Bounds on the spin states of ions of spin 1/2 and 1 joined by a ligand at 105°

The cluster has five orbitals and seven electrons, with model parameters in eV:
- ion A: orbital d₁ at ε = −1; U = 6
- ligand L: orbitals x and y at ε = −6; U = 4, J = 1.2
- ion B: orbitals d₁ and d₂ at ε = −5; U = 6, J = 1
Each atom has Σ εᵢnᵢ + U Σ nᵢ↑nᵢ↓, plus Kanamori's (U − 5J/2)nᵢnⱼ − 2J Sᵢ·Sⱼ + J(c†ᵢ↑c†ᵢ↓cⱼ↓cⱼ↑ + h.c.) for each pair of its orbitals. The hopping −t Σσ (c†ᵢσ cⱼσ + h.c.) has t = 0.48 for A(d₁)–L(x); t = −0.48 for B(d₁)–L(x); t = 0.37 for A(d₁)–L(y) and B(d₁)–L(y); t = −0.1 for A(d₁)–B(d₁).

E(S) is this finite model's lowest energy with total spin S, measured from −20 eV, the rounded minimum without hopping. Which spin is lowest, and how much of the Hilbert space does a proof need?

Bounds are rounded outwards (lower ones down, upper ones up, after a tiny safety margin that can shift even round values). Unless stated otherwise, differences and percentages come from the printed numbers.

Write n(s) for an atom with n electrons and spin s. The atomic multiplets used below are
- A: 0(0) at 0; 1(1/2) at −1; 2(0) at 4
- L: 2(1) at −11.6; 2(0) at −9.2 and −6.8; 3(1/2) at −12; 4(0) at −12
- B: 1(1/2) at −5; 2(1) at −7; 2(0) at −5; 3(1/2) at −2

Sort the states of spin S into classes by the multiplet on each atom. If a state's parts have lengths xₖ, then ⟨H⟩ ≥ Σ fₖxₖ² − 2Σ τₖₗxₖxₗ, where fₖ is class k's atomic energy and τₖₗ, for l < k, is the norm of the hopping between two classes. So this comparison matrix's lowest eigenvalue bounds E(S) from below. H also conserves the parity of the electron count in each of {A(d₁), L(x), L(y), B(d₁)} and B(d₂), so each parity sector can have its own matrix, and E(S) is at least the least of their bounds. Numerically a lowest state lies in (even, odd) for S = 1/2 and 3/2. There the matrix has 10 classes for S = 1/2 and four classes for S = 3/2.

class | A L B | f | τ to earlier rows, S = 1/2 | τ to earlier rows, S = 3/2 | x² at the bound, S = 1/2 | true weight
1 | 1(1/2) 4(0) 2(1) | 0 | – | – | 0.962 | 0.972
2 | 1(1/2) 4(0) 2(0) | 2 | – | no such state | 0.002 | <10⁻⁵
3 | 1(1/2) 3(1/2) 3(1/2) | 5 | 0.606 to 1, 0.606 to 2 | 0.606 to 1 | 0.018 | 0.013
4 | 2(0) 3(1/2) 2(1) | 5 | 0.606 to 1, 0.100 to 3 | 0.606 to 1, 0.100 to 3 | 0.016 | 0.014
5 | 0(0) 4(0) 3(1/2) | 6 | 0.122 to 1, 0.0707 to 2, 0.857 to 3 | no such state | 0.001 | 0.0003
6 | 2(0) 3(1/2) 2(0) | 7 | 0.606 to 2, 0.100 to 3 | no such state | 0.00008 | <10⁻⁵
7 | 2(0) 4(0) 1(1/2) | 7 | 0.122 to 1, 0.0707 to 2, 0.742 to 4, 0.429 to 6 | no such state | 0.0009 | 0.0002
8 | 2(0) 2(1) 3(1/2) | 10.4 | 0.606 to 3, 0.303 to 4, 0.525 to 6 | 0.606 to 3, 0.606 to 4 | 0.0001 | 0.00004
9 | 2(0) 2(0) 3(1/2) | 12.8 | 0.606 to 3, 0.525 to 4, 0.303 to 6 | no such state | 0.0001 | 0.00009
10 | 2(0) 2(0) 3(1/2) | 15.2 | 0.606 to 3, 0.525 to 4, 0.303 to 6 | no such state | 0.00009 | <10⁻⁵

With their entries unrounded, the matrices' lowest eigenvalues are at least −0.1678 and −0.1476. Next, keep all states below a cut in f. Alone they give an upper bound. Keeping their coupling to the rest, whose own block is replaced by floors from its comparison matrix, gives a lower bound. For S = 1/2 the cuts keep 1, 3, 14, 24 and 37 of 40 states. The last row is a verified diagonalization, and the others took 0.1 s in all.

method | E(1/2) | E(3/2)
classes by charge alone | ≥ −0.2458 | ≥ −0.1480
classes by multiplet | ≥ −0.1715 | ≥ −0.1480
classes by multiplet and parity | ≥ −0.1678 | ≥ −0.1476
cut at 1 eV | [−0.168, 0.001] | [−0.148, 0.001]
cut at 3 eV | [−0.168, 0.001] | [−0.148, 0.001]
cut at 6 eV | [−0.1474, −0.1425] | [−0.1454, −0.1435]
cut at 10 eV | [−0.1473, −0.1456] | [−0.1454, −0.1435]
cut at 16 eV | [−0.1473, −0.1472] | [−0.1454, −0.1453]
all states | [−0.14729, −0.14728] | [−0.14537, −0.14536]

For S = 1/2 the multiplet bound in the sector shown misses the last row's upper end by 0.02052 eV, or 14% of |E(1/2)|, which measures the gain from hopping. Making the true state's couplings between classes all negative accounts for 16% of the unrounded slack; that part is interference around loops of classes. The ground state is a doublet, and the quartet is 1.91 to 1.93 meV higher. Given its upper bound, the rows down to the cut at 6 eV already exclude the other spin shown.

With every hopping scaled, the bound by multiplet and parity and a numerical eigenvector give these brackets.

factor | E(1/2) | E(3/2) | width/|E(1/2)|
0.25 | [−0.00966, −0.00943] | [−0.00922, −0.00918] | 2.4%
0.5 | [−0.0396, −0.0374] | [−0.03696, −0.03667] | 5.9%
1.5 | [−0.406, −0.323] | [−0.3290, −0.3217] | 26%
2 | [−0.777, −0.558] | [−0.576, −0.559] | 39%